Delsarte–Yudin bounds for 46 axes on ℝP³ with the Riesz repulsion 1/r⁴

N = 46 undirected axes in ℝ⁴ act as classical particles. Two at an angle θ have the distance r = sin θ. (As unit quaternions they are orientations of a rigid body, and θ is half the rotation angle.) The energy E sums 1/r⁴ over all 1035 pairs, and E₀ is its minimum.

Bounds are rounded outwards (lower ones down, upper ones up). Gaps come from the printed bounds.

With t = cos²θ, a pair has f(t) = 1/(1 − t)². The zonal polynomials of ℝP³ are P₁ = (4t − 1)/3, P₂ = (16t² − 12t + 1)/5, P₃ = (64t³ − 80t² + 24t − 1)/7, P₄ = (256t⁴ − 448t³ + 240t² − 40t + 1)/9, P₅ = (1024t⁵ − 2304t⁴ + 1792t³ − 560t² + 60t − 1)/11, … By the addition theorem, each structure factor S_k = 1 + (1/23) Σ_pairs P_k(t) is a sum of squares. For h = Σ c_k P_k,
E = 1058 c₀ − 23 h(1) + Σ_pairs (f − h) + 23 Σ_(k≥1) c_k S_k,
so E₀ ≥ 1058 c₀ − 23 h(1) if h ≤ f and c₁, c₂, … ≥ 0.

Where should h touch f? The uniform moments are ⟨t^j⟩ = 1/4, 1/8, 5/64, 7/128, 21/512, … If S₁ to S_m vanished, a particle's 45 partners would have Σ t^j = 46⟨t^j⟩ − 1 = 21/2, 19/4, 83/32, 97/64, 227/256, … up to j = m. Rule m, the Gauss or Radau quadrature for these sums, puts w partners at each root t of a polynomial. As f's derivatives are nonnegative, its Hermite interpolant there is an h ≤ f. Each has c_k ≥ 0, and proves E₀ ≥ 23 Σ w f. The last column is the rule's own 1 + Σ w P_(m+1)(t), which no real configuration can make negative. All entries are calculated from the unrounded t and w.
m | polynomial | t (w) | f(t) | lower bound | S_(m+1)
1 | 30t − 7 | 7/30 (45) | 1.701 | 1760 | −7.4
2 | t(42t − 19) | 0 (21.79), 0.452 (23.21) | 1.000, 3.335 | 2281 | −4.1
3 | 288t² − 186t + 13 | 0.080 (30.79), 0.566 (14.21) | 1.181, 5.311 | 2572 | −1.6
4 | t(208t² − 160t + 21) | 0 (12.05), 0.168 (21.49), 0.601 (11.46) | 1.000, 1.444, 6.292 | 2649.5 | 1.6
At m = 5, 352t³ − 160t² − 36t + 5 has a root outside (0, 1). Rule 4 has S₆ = 3.9, S₇ = −2.3, S₈ = 1.7, S₉ = 0.96, S₁₀ = 1.5.

For an explicit h of degree 4, round the nodes to 0, 0.2, 0.2, 0.6, 0.6 (doubled where h is tangent). Calculated unrounded and shown to 4 decimals, f's divided differences are
order 0: 1, 1.5625, 1.5625, 6.25, 6.25
order 1: 2.8125, 3.9063, 11.7188, 31.25
order 2: 5.4688, 19.5313, 48.8281
order 3: 23.4375, 73.2422
order 4: 83.0078
h = 1 + 2.8125t + 5.4688t(t − 0.2) + 23.4375t(t − 0.2)² + 83.0078t(t − 0.2)²(t − 0.6)
= 1 + 0.6641t + 19.3359t² − 59.5703t³ + 83.0078t⁴
= 3.4686 + 13.4802 P₁ + 15.1978 P₂ + 9.3727 P₃ + 2.9182 P₄.
Here f − h = t(t − 0.2)²(t − 0.6)² f⁽⁵⁾(ξ)/120 ≥ 0, h(1) = 44.4375 and E₀ ≥ 2647.

Rule 4 violates S₇ ≥ 0. Linear programs go further, with h ≤ f proved in interval arithmetic.
degree | k > 4 held at S_k ≈ 0 | nearest shells t (w) with w ≥ 0.01, uncertified | lower bound | next S_k ≤ −0.002 (k ≤ 18) | seconds
7 | 7 | 0.023 (17.02), 0.202 (16.98), 0.606 (11) | 2656.9 | S₈ = −0.84 | 0.06
8 | 7, 8 | 0.075 (13.87), 0.236 (12.37), 0.609 (10.74) | 2660.1 | S₁₁ = −0.23 | 0.08
11 | 7, 8, 11 | 0.08 (13.33), 0.238 (12.06), 0.609 (10.73) | 2660.2 | – | 0.08

The best of 1000 numerical descents has, numerically, 24 kinds of site, with t from 2×10⁻⁶ to 0.682. Its verified energy gives 2660.2 ≤ E₀ ≤ 2684.0. Relative to the upper bound, the gap is 34% at degree 1, 15% at 2, 4.2% at 3, 1.3% at 4, 1.0% at 7, 0.89% at 8 and 0.89% at 11.

Of the remaining gap of 23.8, Σ (f − h) supplies 57.0% (all shares are uncertified, and from unrounded values). Here the trial's pairs are assigned to the relaxed optimum's nearest shell in t:
r | partners, relaxed | partners, trial | share of gap
0.625 | 10.7 | 11.17 | 51.2%
0.873 | 12.1 | 10.91 | 5.5%
0.959 | 13.3 | 12.39 | 0.2%
0.999 | 8.88 | 10.52 | 0.1%
The S_k supply 43.0%. Forbidding P_k at degree 11 adds the last column to the relative gap. A 0 means zero within the solvers' tolerance.
k | c_k | relaxed S_k | trial S_k | share of gap | loss
1 | 13.6 | 0 | 0.00047 | 0.6% | 57%
2 | 15.3 | 0 | 0.0032 | 4.7% | 30%
3 | 9.47 | 0 | 0.0087 | 8.0% | 13%
4 | 2.94 | 0 | 0.019 | 5.5% | 2.8%
5 | 0 | 2.0 | 2.3 | 0% | 0
6 | 0 | 2.4 | 1.8 | 0% | 0
7 | 0.398 | 0 | 0.28 | 10.8% | 0.40%
8 | 0.221 | 0 | 0.54 | 11.6% | 0.12%
9 | 0 | 1.2 | 1.0 | 0% | 0
10 | 0 | 2.5 | 1.4 | 0% | 0
11 | 0.0150 | 0 | 1.2 | 1.8% | 0.0028%

No slack term can exceed the gap, so a ground state has every r ≥ 0.38 (by interval bounds on the last f − h; the trial's least is 0.563) and S₁ ≤ 23.8/(23c₁) ≤ 0.077.